A four-state model of the C1–C2 π bond order in cyclopropenethione, bounded by hand

Cyclopropenethione, C₃H₂S, is the planar ring C(S)–CH–CH, numbered 1 to 3 in that order, with S4 on C1. The ring atoms lie on a circle in the yz plane, with z pointing from its centre to C1 and numbers increasing from +z towards +y, and outside bonds are radial. Its bonds, and their symmetric copies, are C1–C2 = 1.43, C2–C3 = 1.34, C1–S4 = 1.62 and C–H = 1.09 Å. Take the Coulomb Hamiltonian Ĥ of 4 π electrons (32 more are frozen) in 4 orbitals: π₁² π₂² of Hartree–Fock (RHF) in cc-pVDZ, and the 2 virtual π combinations closest to the STO-3G space. A is the C1–C2 π bond order, ½(u†v + v†u) summed over spin, for their atomic p_x orbitals u and v, averaged over its C₂v images. Atomic orbitals are the valence STO-3G functions, projected on the active orbitals and Löwdin-orthogonalized.

Keep only the RHF determinant Φ and the normalized parts π₁² → π₃² of ĤΦ, π₂ → π₄ of AΦ and π₂² → π₄² of ĤΦ. In that order, rounding defines a finite model. With rows separated by semicolons, the energy above Φ's, in 0.01 Eh, is
H = [0, 9, 0, 7; 9, 98, 0, 0; 0, 0, 37, −11; 7, 0, −11, 76],
and A = 0.4544 + 0.01B, with
B = [0, 0, 24, 0; 0, −63, 0, 0; 24, 0, −14, 24; 0, 0, 24, −28].
Enclose ⟨B⟩ in the lowest eigenvector ψ of H, whose eigenvalue is E₀. Bounds are rounded outwards.

The bounds on s² and 2sΔ, and the second proof's energy U, are rounded up before they are used. Widths and the percentage come from the printed numbers.

Without its first row and column, H has Gershgorin discs that start at 98, 37 − 11 = 26 and 76 − 11 = 65. By interlacing, its second eigenvalue is at least β = 26. The discs of B give −63 ≤ B ≤ 34. A trial vector with mean energy U and variance σ² is within an angle of ψ whose sine s obeys s² ≤ σ²/(σ² + (β − U)²). If B has mean b and variance Δ² in it, splitting ψ along and across it gives b − 2sΔ − s²(b + 63) ≤ ⟨B⟩ ≤ b + 2sΔ + s²(34 − b).

Φ itself has U = b = 0, σ² = 9² + 7² = 130 and Δ² = 24² = 576. So s² ≤ 130/(130 + 26²) ≈ 0.162, 2sΔ ≤ 19.4, and ⟨B⟩ lies in [−30, 25].

First-order perturbation theory gives (1, −9/98, 0/37, −7/76), and 20 times that rounds to v = (20, −2, 0, −2). Then v·v = 408, Hv = (−32, −16, 22, −12) and Bv = (0, 126, 432, 56), so U = −584/408 ≈ −1.43137, σ² = 1908/408 − U² ≈ 2.6276, b = −364/408 ≈ −0.892 and Δ² = 205636/408 − b² ≈ 503.2. So s² ≤ 2.6276/(2.6276 + 27.431²) ≈ 0.00348, 2sΔ ≤ 2.65, and ⟨B⟩ lies in [−3.8, 1.9].

Correcting each entry but the first by its residual over H_ii − U gives (20, −2 + 18.9/99.4, −22/38.4, −2 + 14.9/77.4), and 5 times that rounds to v = (100, −9, −3, −9). Then v·v = 10171, Hv = (−144, 18, −12, 49) and Bv = (−72, 567, 2226, 180), so U = −14967/10171 ≈ −1.471537, σ² = 23605/10171 − U² ≈ 0.15539, b = −20601/10171 ≈ −2.025 and Δ² = 5314149/10171 − b² ≈ 518.4. So s² ≤ 0.15539/(0.15539 + 27.472²) ≈ 0.000206, 2sΔ ≤ 0.654, and ⟨B⟩ lies in [−2.7, −1.3].

A second proof needs no gap. If H + λB − L is positive, its mean in ψ gives λ⟨B⟩ ≥ L − E₀ ≥ L − U, with U = −1.4715 from the last v. Each L is just under the lowest eigenvalue of H + λB, found numerically, at the best of 12 round λ of each sign. For λ = 0.01 and L = −1.4941 that matrix is [1.4941, 9, 0.24, 7; 9, 98.8641, 0, 0; 0.24, 0, 38.3541, −10.76; 7, 0, −10.76, 77.2141]. Eliminating from the last row up, exactly but shown rounded, leaves [0.8595, 9, 1.21547; 9, 98.8641, 0; 1.21547, 0, 36.85466], then [0.81941, 9; 9, 98.8641], and finally 0.81941 − 9²/98.8641 ≈ 0.0001. All pivots are positive, so ⟨B⟩ ≥ (−1.4941 + 1.4715)/0.01 = −2.26.

For λ = −0.01 and L = −1.4559 that matrix is [1.4559, 9, −0.24, 7; 9, 100.0859, 0, 0; −0.24, 0, 38.5959, −11.24; 7, 0, −11.24, 77.7359]. Eliminating from the last row up, exactly but shown rounded, leaves [0.82556, 9, 0.77214; 9, 100.0859, 0; 0.77214, 0, 36.97068], then [0.80943, 9; 9, 100.0859], and finally 0.80943 − 9²/100.0859 ≈ 0.0001. All pivots are positive, so ⟨B⟩ ≤ (−1.4559 + 1.4715)/(−0.01) = −1.56.

The second proof's interval is 2.0 times narrower than the first proof's best. Together they put ⟨B⟩ in [−2.26, −1.56], and this model's ⟨A⟩ in [0.4318, 0.4388]. Diagonalization (uncertified) gives E₀ = −1.4735, a second eigenvalue of 34.2 against β = 26, and ⟨B⟩ = −1.911, of whose size the width is 37%. With all ¹A₁ states of these orbitals, ⟨A⟩ would be 0.411; the bounds cover neither the truncation nor the rounding.